Quantum Max Cut on a graph with 7 vertices and 11 edges

On 7 qubits, hᵢⱼ = (1 − SWAPᵢⱼ)/2 projects on a singlet. Bound the top eigenvalue λ of Σ hᵢⱼ over the 11 edges 1–2, 1–4, 2–3, 2–4, 2–7, 3–4, 4–5, 4–6, 5–6, 5–7, 6–7.

Bounds are rounded outwards (lower ones down, upper ones up). Percentages come from the printed bounds, and the share of λ that the matching achieves is rounded down.

Any state's score bounds λ from below. A maximum cut, {1,3,6,7} | {2,4,5}, misses 2–4, 4–5, 6–7, and scores 8/2 as a product state. Singlets on the matching 2–3, 4–6, 5–7 leave 1/4 on the other edges, and score 3 + 8/4 = 5.

From above, a star of d edges has Σh ≤ (d+1)/2, so the positive parts of 2⟨h⟩ − 1 form a fractional matching. Its dual, yᵢ + yⱼ ≥ 1 with y = 1 on {2,4} and 1/2 on {5,6,7} (0 elsewhere), gives λ ≤ (11 + 3.5)/2 = 7.25.

Squares of Hermitian operators are nonnegative, and expand by h² = h and {hᵢⱼ, hᵢₖ} = (hᵢⱼ + hᵢₖ − hⱼₖ)/2.
  (6 − 3(h₁₂ + h₂₃) − 2(h₂₄ + h₂₇))² = 36 − 16.5(h₁₂ + h₂₃) − 12(h₂₄ + h₂₇) − 4.5h₁₃ − 3(h₁₄ + h₁₇ + h₃₄ + h₃₇) − 2h₄₇, weight 13
  (8 − 3(h₁₄ + h₃₄ + h₄₅ + h₄₆) − h₂₄)² = 64 − 24(h₁₄ + h₃₄ + h₄₅ + h₄₆) − 9h₂₄ − 1.5(h₁₂ + h₂₃ + h₂₅ + h₂₆) − 4.5(h₁₃ + h₁₅ + h₁₆ + h₃₅ + h₃₆ + h₅₆), weight 1
  (9 − 3(h₁₄ + h₃₄) − h₂₄ − 4(h₄₅ + h₄₆))² = 81 − 27(h₁₄ + h₃₄) − 10h₂₄ − 34(h₄₅ + h₄₆) − 1.5(h₁₂ + h₂₃) − 4.5h₁₃ − 6(h₁₅ + h₁₆ + h₃₅ + h₃₆) − 2(h₂₅ + h₂₆) − 8h₅₆, weight 6
  (2 − (h₂₇ + h₅₇ + h₆₇))² = 4 − 2(h₂₇ + h₅₇ + h₆₇) − 0.5(h₂₅ + h₂₆ + h₅₆), weight 35
  (3 − 2(h₅₆ + h₅₇ + h₆₇))² = 9 − 6(h₅₆ + h₅₇ + h₆₇), weight 26
The weighted sum is ≥ 0, with constant 13×36 + 64 + 6×81 + 35×4 + 26×9 = 1392. Dropping non-edges, each coefficient of −h should reach 226:
  1–2, 2–3: 13×16.5 + 1.5 + 6×1.5 = 225, short by 1 each
  1–4, 3–4: 13×3 + 24 + 6×27 = 225, short by 1 each
  2–4: 13×12 + 9 + 6×10 = 225, short by 1
  2–7: 13×12 + 35×2 = 226
  4–5, 4–6: 24 + 6×34 = 228
  5–6: 4.5 + 6×8 + 35×0.5 + 26×6 = 226
  5–7, 6–7: 35×2 + 26×6 = 226
Since h ≤ 1, λ ≤ (1392 + 5)/226 < 6.1815.

Diagonalization certifies 5.72654 ≤ λ ≤ 5.72655. Measured from the lower end, the stars are 27% off and these squares 7.9%. At level k of a hierarchy, a semidefinite program finds the best sum of squares of degree-k polynomials in Paulis or swaps:
  Pauli level 1 (12 moments): λ ≤ 7.4605, 30% off
  swap level 1 (53 moments): λ ≤ 5.8178, 1.6% off
  Pauli level 2 (53 moments): λ ≤ 5.7364, 0.17% off
  swap level 2 (89 moments, 0.4 s): λ ≤ 5.72655, <0.001% off

Uncertified ⟨h⟩ at swap level 1 (in brackets, the top eigenstate), for one edge of each symmetry class: 0.66 (0.72) on 1–2, 0.51 (0.46) on 1–4, 0.24 (0.21) on 2–4, 0.55 (0.37) on 2–7, 0.60 (0.65) on 4–5, 0.25 (0.00) on 5–6, 0.62 (0.74) on 5–7.

Total spin 7/2 scores 0. For each lower total spin S, the top eigenvalue, and its bound from swap level 1 with ⟨hS²⟩ = S(S+1)⟨h⟩ imposed:
  S = 5/2, irrep [6,1], dimension 7 − 1 = 6: x/2 ≈ 3.162, where x³ − 11x² + 34x − 28 = 0; bound 3.162
  S = 3/2, irrep [5,2], dimension 21 − 7 = 14: x/2 ≈ 5.118, where x² − 16x + 59 = 0; bound 5.131
  S = 1/2, irrep [4,3], dimension 35 − 21 = 14: 5.727; bound 5.770
Only S = 1/2 has a bound reaching λ.

By the printed squares alone, the matching achieves 5/6.1815 ≥ 80.8% of λ.